Handy–Bessis bounds for a superconducting island with Josephson energy 5 cos φ − 10 sin φ + 8 sin 2φ + 6 sin 3φ

A superconducting island has H = 4n² + V in units of its charging energy e²/2C, with V = 5 cos φ − 10 sin φ + 8 sin 2φ + 6 sin 3φ. The phase φ has period 2π, and n = −i d/dφ counts Cooper pairs, with no cut-off. V has a local minimum of −19.3 at φ ≈ 1.89; a local minimum of −3.62 at φ ≈ −0.549; a local maximum of 12.3 at φ ≈ 0.484; a local maximum of 16.9 at φ ≈ −1.74. Bound the lowest level, E₀.

Bounds, including derived ones, are rounded outwards (lower ones down, upper ones up). Widths come from the printed numbers.

The lowest state has no node, so cₜ = ∫ψ cos tφ dφ and sₜ = ∫ψ sin tφ dφ are the moments of a positive measure. For a test function h, (H − E)h = R with
  R = −4h″ + (5 cos φ − 10 sin φ + 8 sin 2φ + 6 sin 3φ − E)h.
At E = E₀, ∫Rψ dφ = 0. Taking h = cos tφ and sin tφ gives
  2.5cₜ₊₁ + [4t² − E]cₜ + 2.5cₜ₋₁ + 3sₜ₊₃ + 4sₜ₊₂ − 5sₜ₊₁ + 5sₜ₋₁ − 4sₜ₋₂ − 3sₜ₋₃ = 0
  −3cₜ₊₃ − 4cₜ₊₂ + 5cₜ₊₁ − 5cₜ₋₁ + 4cₜ₋₂ + 3cₜ₋₃ + 2.5sₜ₊₁ + [4t² − E]sₜ + 2.5sₜ₋₁ = 0
With c₀ = 1, in terms of E, c₁, s₁, c₂, s₂ and c₃,
  s₃ = (E − 5c₁ + 10s₁ − 8s₂)/6
  c₄ = (−10 + 8c₁ + 8s₁ − 2Es₁ + 16c₂ + 5s₂ − 8c₃)/6
  s₄ = (−15 − 4E − 4c₁ + 6Ec₁ − 64s₁ − 15c₂ + 44s₂)/18
  c₅ = (128 + 5E − 113c₁ + 16s₁ + 16Es₁ − 128c₂ + 112s₂ − 12Es₂ + 124c₃)/36
  s₅ = (60 + 31E − 104c₁ − 24Ec₁ + 262s₁ − 228c₂ + 18Ec₂ − 296s₂ − 45c₃)/54

Their Toeplitz matrix must be positive. Where that fails, some h has R > 0, which the integral above forbids at E₀. At E = −13,
  h = 58 + 20 cos φ − 30 sin 2φ + cos 3φ − 10 sin 3φ
  h″ = −20 cos φ + 120 sin 2φ − 9 cos 3φ + 90 sin 3φ
  R = 654 + 650 cos φ − 579 sin φ + 102.5 cos 2φ − 466 sin 2φ − 101 cos 3φ − 137 sin 3φ + 72.5 cos 4φ + 30 sin 4φ + 130 cos 5φ + 4 sin 5φ + 30 cos 6φ + 3 sin 6φ
R is positive, with minimum 14 at φ ≈ 1.96. As h > 0 too, the local energy E + R/h exceeds E, and E₀ > −13 (Barta).
At E = −6,
  h = 1.3 + 5 cos φ − 8 sin φ + sin 2φ − cos 3φ + 0.5 sin 3φ
  h″ = −5 cos φ + 8 sin φ − 4 sin 2φ + 9 cos 3φ − 4.5 sin 3φ
  R = 65.8 + 24.5 cos φ − 66.5 sin φ − 56.5 cos 2φ − 1.35 sin 2φ − 5 cos 3φ + 51.3 sin 3φ + 20 cos 4φ + 21.25 sin 4φ − 5 cos 5φ − 4 sin 5φ − 1.5 cos 6φ − 3 sin 6φ
R is positive, with minimum 2.3 at φ ≈ 2.61. Here h changes sign at φ ≈ −2.80 and 0.924. Kept only where h < 0, so that hR < 0, the test function is a trial state of energy below E, so E₀ < −6.
The table has the best bounds found as more moments are used, each with an exactly checked h. Diagonalization guides the search for E. The interval's width is relative to the first excitation energy, E₁ − E₀ ≈ 13.3.

moments up to | matrix size | E₀ | width | seconds
harmonic 4 | 5 | [−17.5, 10.6] | 2.1 | 0.04
harmonic 6 | 7 | [−12.0, −7.4] | 0.35 | 0.05
harmonic 8 | 9 | [−10.48, −9.98] | 0.038 | 0.07
harmonic 10 | 11 | [−10.262, −10.223] | 0.0029 | 0.1
harmonic 12 | 13 | [−10.2434, −10.2414] | 1.5×10⁻⁴ | 0.1
harmonic 14 | 15 | [−10.242442, −10.242361] | 6.1×10⁻⁶ | 0.2
harmonic 16 | 17 | [−10.2424030, −10.2424004] | 2.0×10⁻⁷ | 0.2
harmonic 20 | 21 | [−10.2424018, −10.2424017] | 7.5×10⁻⁹ | 0.5

E₀ is concave in the coefficient of sin 3φ in V, with slope ⟨sin 3φ⟩. The same method gives E₀ ≥ −10.219883 at 5.7 and E₀ ≥ −10.268296 at 6.3. The chords to E₀ ≤ −10.2424017 at 6 put ⟨sin 3φ⟩ in [−0.087, −0.075], and diagonalization gives −0.081.

Perturbation theory about the free island multiplies its lowest state by 1 + h₁ + h₂ + …, with
  h₁ = (−15 cos φ + 30 sin φ − 6 sin 2φ − 2 sin 3φ)/12
Its partial sums, of the terms as rounded, compare with the best bounds on E₀ as follows.

order | energy term | sum | (sum − nearer bound)/(E₁ − E₀)
0 and 1 | 0 | 0 | 0.77
2 | −145/8 ≈ −18.13 | −18.13 | −0.59
3 | −95/6 ≈ −15.83 | −33.96 | −1.8
4 | ≈ 39.93 | 5.97 | 1.2
5 | ≈ 163.93 | 169.90 | 14

Let E* be the lowest level for V = 2.5 cos φ − 10 sin φ + 8 sin 2φ + 6 sin 3φ. With test functions h,
  R = −4h″ + (2.5 cos φ − 10 sin φ + 8 sin 2φ + 6 sin 3φ − E)h
  1.25cₜ₊₁ + [4t² − E]cₜ + 1.25cₜ₋₁ + 3sₜ₊₃ + 4sₜ₊₂ − 5sₜ₊₁ + 5sₜ₋₁ − 4sₜ₋₂ − 3sₜ₋₃ = 0
  −3cₜ₊₃ − 4cₜ₊₂ + 5cₜ₊₁ − 5cₜ₋₁ + 4cₜ₋₂ + 3cₜ₋₃ + 1.25sₜ₊₁ + [4t² − E]sₜ + 1.25sₜ₋₁ = 0
  s₃ = (2E − 5c₁ + 20s₁ − 16s₂)/12
  c₄ = (−20 + 16c₁ + 16s₁ − 4Es₁ + 32c₂ + 5s₂ − 16c₃)/12
  s₄ = (−15 − 8E − 28c₁ + 12Ec₁ − 128s₁ − 15c₂ + 88s₂)/36
At E = −12,
  h = 60 + 30 cos φ − 5 sin φ − 30 sin 2φ + cos 3φ − 10 sin 3φ
  h″ = −30 cos φ + 5 sin φ + 120 sin 2φ − 9 cos 3φ + 90 sin 3φ
  R = 632.5 + 630 cos φ − 601.5 sin φ + 48.75 cos 2φ − 433.75 sin 2φ − 82 cos 3φ − 37.5 sin 3φ + 86.25 cos 4φ + 72.5 sin 4φ + 130 cos 5φ + 4 sin 5φ + 30 cos 6φ + 3 sin 6φ
R is positive, with minimum 8.8 at φ ≈ 1.87. Also h > 0, so E* > −12.
At E = −5,
  h = −2 + 6 cos φ − 8 sin φ + 2 cos 2φ + 2 sin 2φ − cos 3φ + 0.4 sin 3φ
  h″ = −6 cos φ + 8 sin φ − 8 cos 2φ − 8 sin 2φ + 9 cos 3φ − 3.6 sin 3φ
  R = 46.7 + 17.1 cos φ − 5.5 sin φ − 17.75 cos 2φ − 0.5 sin 2φ + 3.5 cos 3φ + 20.9 sin 3φ + 16.75 cos 4φ + 31.5 sin 4φ − 7.6 cos 5φ + 2 sin 5φ − 1.2 cos 6φ − 3 sin 6φ
R is positive, with minimum 1.5 at φ ≈ 2.63. Here h changes sign at φ ≈ −2.45 and 0.751, so E* < −5.
Moments up to harmonic 20 put E* in [−9.3098108, −9.3098107], and E* − E₀ in [0.9325909, 0.9325911].